Free energy of the spin-½ XY model in a field on the body-centred cubic lattice with two types of bond at T = 3

The infinite body-centred cubic lattice has a site at each integer (x,y,z). Sites that differ by (1,0,0) or (0,1,0) share a bond of type 1, and those that differ by (0,0,1) or (1,1,1) share a bond of type 2. Each site has Pauli matrices X, Y, Z, and H is the sum of −XᵢXⱼ − YᵢYⱼ over bonds of type 1, (1/2) XᵢXⱼ + (1/2) YᵢYⱼ over bonds of type 2 and −2 Zᵢ over sites. Bound f = −T ln tr e^(−H/T) per site.

Bounds are rounded outwards (lower ones down, upper ones up). Gaps and their scale Δ come from the printed numbers, and Δ is rounded up.

Cover the lattice with copies of a tile of N sites. The product of their Gibbs states gives Nf ≤ −T ln tr e^(−H_tile/T) + ⟨cut bonds⟩ (Gibbs–Bogoliubov).

The tile 1 = (0,−1,0), 2 = (0,0,0), repeated by (1,0,0), (0,2,0) and (0,0,1), has these levels, with Sᶻ = ΣZᵢ/2.
Sᶻ = 0: on ↑↓, ↓↑, [0, −2; −2, 0] gives −2, 2
Sᶻ = ±1: 0
These are without the field, which adds −4 Sᶻ.
The trace is e^(4/3) + e^(2/3) + e^(−2/3) + e^(−4/3) ≈ 6.5184, and the cut bonds average zero, so f ≤ −2.8119.

The tile 1 = (0,−1,0), 2 = (0,0,0), 3 = (0,1,0), repeated by (1,0,0), (0,3,0) and (0,0,1), has these levels.
Sᶻ = ±1/2: on ↑↑↓, ↑↓↑, ↓↑↑, [0, −2, 0; −2, 0, −2; 0, −2, 0] gives −2√2, 0, 2√2
Sᶻ = ±3/2: 0
These are without the field, which adds −4 Sᶻ.
The trace is e^(2) + e^(1.61) + e^(2/3) + e^(0.28) + e^(−0.28) + … ≈ 17.262, so f ≤ −2.8485.

The tile 1 = (0,0,0), 2 = (1,0,0), 3 = (0,1,0), 4 = (1,1,0), repeated by (2,0,0), (0,2,0) and (0,0,1), has these levels.
Sᶻ = 0: on ↑↑↓↓, ↑↓↑↓, ↑↓↓↑, ↓↑↑↓, ↓↑↓↑, ↓↓↑↑, [0, 0, −2, −2, 0, 0; 0, 0, −2, −2, 0, 0; −2, −2, 0, 0, −2, −2; −2, −2, 0, 0, −2, −2; 0, 0, −2, −2, 0, 0; 0, 0, −2, −2, 0, 0] gives −4√2, 0 (×4), 4√2
Sᶻ = ±1: on ↑↑↑↓, ↑↑↓↑, ↑↓↑↑, ↓↑↑↑, [0, −2, −2, 0; −2, 0, 0, −2; −2, 0, 0, −2; 0, −2, −2, 0] gives −4, 0 (×2), 4
Sᶻ = ±2: 0
These are without the field, which adds −4 Sᶻ.
The trace is 2e^(8/3) + e^(1.886) + 2e^(4/3) + 6 + 2e^(−4/3) + e^(−1.89) + 2e^(−8/3) ≈ 49.78, so f ≤ −2.9307.

The tile 1 = (0,−1,0), 2 = (1,−1,0), 3 = (0,0,0), 4 = (1,0,0), 5 = (0,1,0), 6 = (1,1,0), repeated by (2,0,0), (0,3,0) and (0,0,1), has these levels.
Sᶻ = 0: −9.069, −2 − 2√2, −4.301, −2√3 (×2), −3.354, −2 (×2), 2 − 2√2, −0.122, 0.122, −2 + 2√2, 2 (×2), 3.354, 2√3 (×2), 4.301, 2 + 2√2, 9.069
Sᶻ = ±1: the characteristic polynomial has the factor E⁴ − 72E² + 640, and the levels are −7.849, −2√6, −3.223, −2√2 (×2), 0 (×5), 2√2 (×2), 3.223, 2√6, 7.849
Sᶻ = ±2: on ↑↑↑↑↑↓, ↑↑↑↑↓↑, ↑↑↑↓↑↑, ↑↑↓↑↑↑, ↑↓↑↑↑↑, ↓↑↑↑↑↑, [0, −2, −2, 0, 0, 0; −2, 0, 0, −2, 0, 0; −2, 0, 0, −2, −2, 0; 0, −2, −2, 0, 0, −2; 0, 0, −2, 0, 0, −2; 0, 0, 0, −2, −2, 0] gives −2 − 2√2, −2, 2 − 2√2, −2 + 2√2, 2, 2 + 2√2
Sᶻ = ±3: 0
These are without the field, which adds −4 Sᶻ.
With them unrounded, the trace is e^(4.28) + e^(4) + e^(3.95) + e^(10/3) + e^(3.02) + … ≈ 380.0, so f ≤ −2.9700.

These are the bounds from the tiles found to keep the most squared coupling, with times that leave out that search.
N | bonds kept | f ≤ | time
2 | 1 of 8 | −2.8119 | <0.01 s
3 | 2 of 12 | −2.8485 | <0.01 s
4 | 4 of 16 | −2.9307 | <0.01 s
6 | 7 of 24 | −2.9700 | 0.01 s
8 | 10 of 32 | −2.9896 | 0.02 s
9 | 12 of 36 | −3.0103 | 0.04 s
11 | 15 of 44 | −3.0171 | 0.3 s
12 | 17 of 48 | −3.0304 | 1 s

Now order the sites by z, then y, then x. Give each a shield, a few earlier sites, and let h be its bonds to earlier sites plus its field. By strong subadditivity, f is at least the mean over sites of ⟨h⟩ − T[S(site and shield) − S(shield)]. Each term alone is at least −T ln λmax(R), where R is e^(−h/T) traced over the site.
(0,0,0) has the earlier neighbours (−1,0,0), (0,−1,0), (0,0,−1), (−1,−1,−1), and R spans 2.461 to 4.314. Its shield then grows by (1,−1,0).
So −3 ln(4.314) gives f ≥ −4.39. The Markov entropy decomposition instead minimizes that mean over density matrices that agree wherever their images under H's symmetries overlap, with shields grown to k sites. Its gap to the best tiling's f ≤ −3.0304 is given relative to Δ = 1.77, the most that the best lower bound lets f lie below −T ln 2.
k | unknown averages | f ≥ | gap/Δ | time
4 | 93 | −3.9548 | 52% | 0.3 s
5 | 476 | −3.8481 | 46% | 3 s

These are some uncertified averages in the density matrices that attain those bounds, with a dash where none of them holds the sites.
average | k = 4 | k = 5
⟨XX⟩ on (0,0,0), (1,0,0) | 0.416 | 0.407
⟨XX⟩ on (0,0,0), (0,0,1) | −0.393 | −0.400
⟨Z⟩ on (0,0,0) | 0.303 | 0.310
⟨XX⟩ on (0,0,0), (1,−1,0) | 0.494 | 0.373
⟨XX⟩ on (−1,0,0), (0,0,−1) | −0.493 | −0.460
⟨XX⟩ on (−1,0,0), (−1,−1,−1) | −0.493 | −0.460
⟨XX⟩ on (−1,0,0), (1,−1,0) | – | 0.471
⟨XX⟩ on (0,0,−1), (−1,−1,−1) | 0.510 | 0.489
⟨XX⟩ on (0,0,−1), (1,−1,0) | – | −0.475

For comparison, the high-temperature series −T ln 2 − (9/2)T⁻¹ + (385/48)T⁻³ is no bound. It is set beside the bounds on f here.
T | k = 4 ≥ | tiles ≤ | series
12 | −8.925 | −8.598 | −8.688
6 | −5.286 | −4.698 | −4.872
3 | −3.955 | −3.030 | −3.282
3/2 | −3.707 | −2.461 | −1.663
3/4 | −3.769 | −2.309 | 12.492